Four strictly correlated electrons in a row of two model atoms

On a continuous line, the density ρ is a sum of normalized peaks, with weights 2 for exp(−3|x|) and 2 for exp(−2|x − 2|). Pairs at distance d repel with w = 1/d. V is the least mean repulsion of any plan, a joint distribution of the four positions with density ρ.

Bounds on the repulsion are rounded outwards (lower ones down, upper ones up), but the terms of a sum to the nearest. Gaps come from the printed numbers.

Let N(x) be the mean number to the left of x. For falling, convex w, Seidl's plan is optimal (Colombo, De Pascale and Di Marino): draw t uniformly from (0, 1), and put the electrons where N(x) = t, t + 1, t + 2 and t + 3. It keeps the count in every interval as steady as whole numbers allow. Here the electrons' territories meet at x = −0.01, 0.80 and 2.00.

To bound its energy, cut t into K equal slices. Since w is convex, a pair's mean repulsion in a slice is at least w at its mean distance (Jensen), and at most the chord of w there, drawn across all distances that the positions' ranges allow (w at the least, if they are unbounded). For K = 5, with the chords from unrounded positions:
t | ranges of the positions | mean positions | repulsion ≥ | ≤
0 to 0.2 | −∞ to −0.55, −0.01 to 0.07, 0.80 to 1.25, 2.00 to 2.11 | −0.89, 0.03, 1.03, 2.05 | 1.087 + 0.521 + 0.340 + 1.000 + 0.495 + 0.980 ≥ 4.42 | 5.61
0.2 to 0.4 | −0.55 to −0.31, 0.07 to 0.16, 1.25 to 1.55, 2.11 to 2.26 | −0.417, 0.109, 1.415, 2.181 | 1.901 + 0.546 + 0.385 + 0.766 + 0.483 + 1.305 ≥ 5.38 | 5.72
0.4 to 0.6 | −0.31 to −0.18, 0.16 to 0.28, 1.55 to 1.75, 2.26 to 2.46 | −0.2410, 0.2146, 1.6573, 2.3508 | 2.195 + 0.527 + 0.386 + 0.693 + 0.468 + 1.442 ≥ 5.71 | 6.04
0.6 to 0.8 | −0.18 to −0.08, 0.28 to 0.47, 1.75 to 1.89, 2.46 to 2.81 | −0.127, 0.366, 1.823, 2.612 | 2.028 + 0.513 + 0.365 + 0.686 + 0.445 + 1.267 ≥ 5.30 | 5.63
0.8 to 1 | −0.08 to −0.01, 0.47 to 0.80, 1.89 to 2.00, 2.81 to ∞ | −0.042, 0.616, 1.948, 3.305 | 1.520 + 0.503 + 0.299 + 0.751 + 0.372 + 0.737 ≥ 4.18 | 5.05

Averaging over the slices, with the last upper bound standing for V in gap/V:
K | V ≥ | V ≤ | gap/V | time
1 | 4.80 | no bound | – | 0.01 s
2 | 4.83 | 8.82 | 79% | <0.01 s
5 | 4.998 | 5.610 | 12% | 0.02 s
20 | 5.047 | 5.102 | 1.1% | 0.07 s
100 | 5.0526 | 5.0571 | 0.089% | 0.3 s
500 | 5.05310 | 5.05359 | 0.0097% | 2 s

The dual certificate is the Kantorovich potential u, whose slope at x is the leftward force from the other electrons when one is at x. With u(−∞) = 0, uncertified and from unrounded positions:
x | ρ | N(x) | the others | u′ | u
−1.5 | 0.035 | 0.012 | 0.0, 0.8, 2.0 | 0.71 | 1.39
−1 | 0.15 | 0.052 | 0.0, 0.9, 2.0 | 1.36 | 1.88
−0.5 | 0.68 | 0.230 | 0.1, 1.3, 2.1 | 3.44 | 2.97
0 | 3.0 | 1.018 | −1.4, 0.8, 2.0 | 1.12 | 5.12
0.5 | 0.77 | 1.827 | −0.1, 1.9, 2.9 | −2.40 | 3.60
1 | 0.42 | 2.086 | −0.8, 0.0, 2.0 | −0.43 | 3.01
1.5 | 0.77 | 2.357 | −0.4, 0.1, 2.2 | 1.09 | 3.18
2 | 2.0 | 2.998 | 0.0, 0.8, 5.0 | −0.83 | 3.61
2.5 | 0.74 | 3.632 | −0.2, 0.3, 1.8 | −2.25 | 2.57
3 | 0.27 | 3.865 | −0.1, 0.6, 1.9 | −1.15 | 1.74
3.5 | 0.10 | 3.950 | 0.0, 0.7, 2.0 | −0.64 | 1.32
4 | 0.037 | 3.982 | 0.0, 0.8, 2.0 | −0.41 | 1.06

Moving the peaks, with their shapes fixed (K = 200):
centres | V ≥ | V ≤
0, 1 | 7.4298 | 7.4319
0, 1.5 | 5.9223 | 5.9242
0, 3 | 4.2043 | 4.2059
0, 4 | 3.8185 | 3.8200